Counting the vibrational levels of ⁸⁵Rb–²⁰Ne

Let ρ = r/(6.3 Å) > 0 be the scaled separation in ⁸⁵Rb–²⁰Ne, and u = 1/ρ. Without rotation, in cm⁻¹,

H = −B d²/dρ² + V, B = 0.02625, V = −8.29u⁶ − 5.66u⁸ + 9.25u¹⁰.

B belongs to the reduced mass 16.18 daltons. V was fitted to counterpoise-corrected CCSD(T) energies in a diffuse triple-zeta basis from 5.4 to 11.9 Å (rms error 4% of the depth), so its coefficients are not the true long-range constants. The rounded numbers define H, whose continuum starts at 0.

Bound the number N of negative eigenvalues, and the scattering length of this model. All claims are about this model, not about experiment.

Bounds on the scattering length, and figures marked "at least" or "at most", are rounded outwards (lower ones down, upper ones up).

The substitution ψ(ρ) = ρφ(u) turns ⟨H⟩/B into ∫(φ′² + qφ²)du, where bound states have φ(0) = 0, and

q = V/(Bu⁴) ≈ −315.8u² − 215.6u⁴ + 352.4u⁶.

The long tail is now a finite well, since q ≥ 0 beyond u ≈ 1.14054. Bargmann's bound is the integral of u|q| over that well, about 133.6 + 79.11 − 126.13 = 86.58, so N ≤ 86.

The curve Au¹⁰ − Cu⁶ is solvable at zero energy, by u·exp(−√(A/B)u⁴/4) times Laguerre polynomials, and gains a level each time C/√(AB) passes 5, 13, 21, …. It lies under V for A = 6.1 and C = 10.84, as 2.55 − 5.66u² + 3.15u⁴ ≥ 0. Then C/√(AB) = 27.09, so N ≤ 3.

By Sturm's oscillation theorem, N is the number of nodes of the solution of φ″ = qφ that decays into the repulsive wall; it need not vanish at u = 0. Enclose q between staircases and integrate from a point beyond which q ≥ 0. The higher staircase, started with φ = 0, raises H and can only lose nodes. The lower one, started with φ′ = 0, can only gain them. On 6 steps of 0.2, with the phase 0.2√(−q) of each step in units of π:

u | q at most | phase | nodes so far | q at least | phase | nodes so far
1.2 to 1 | 151 | – | 0 | −180 | 0.85 | 1
1 to 0.8 | −179 | 0.85 | 1 | −211 | 0.92 | 2
0.8 to 0.6 | −125 | 0.71 | 1 | −199 | 0.90 | 3
0.6 to 0.4 | −54 | 0.47 | 2 | −126 | 0.71 | 3
0.4 to 0.2 | −12 | 0.22 | 2 | −55 | 0.47 | 4
0.2 to 0 | 0 | – | 2 | −13 | 0.23 | 4

These staircases give 2 ≤ N ≤ 4. Once the two counts agree, no level crosses zero between the staircases, and the scattering length −6.3φ′(0)/φ(0) Å lies between theirs. Starting from u = 1.5:

steps | N | scattering length (Å) | time
16 | 3 | [−205, 31] | 20 ms
64 | 3 | [3.7, 13.3] | 70 ms
256 | 3 | [7.9, 10.3] | 10 ms
1024 | 3 | [8.83, 9.41] | 50 ms
4096 | 3 | [9.05, 9.20] | 200 ms

So ⁸⁵Rb–²⁰Ne has exactly 3 vibrational levels in this model. Bargmann's integral is 28.9 times that, and the solvable curve is sharp. The semiclassical count, the integer part of ∫√(−q)du/π + 3/8 = 3.592, is right. Gribakin and Flambaum's estimate of the length is 12.6945(1 − tan 3.0924316π) = 8.901 Å, which is too low by at least 0.14 Å. Some other isotopes, with 4096 steps:

pair | B | semiclassical | N | scattering length (Å)
⁸⁵Rb–²¹Ne | 0.02524 | 3.66 | 3 | [6.13, 6.32]
⁸⁷Rb–²¹Ne | 0.02512 | 3.66 | 3 | [5.73, 5.92]
⁸⁵Rb–²²Ne | 0.02431 | 3.72 | 3 | [2.51, 2.76]
⁸⁷Rb–²²Ne | 0.0242 | 3.73 | 3 | [1.99, 2.25]

Gaps and ratios use the printed bounds unless stated. Intermediate decimals and uncertified values are each rounded from full precision.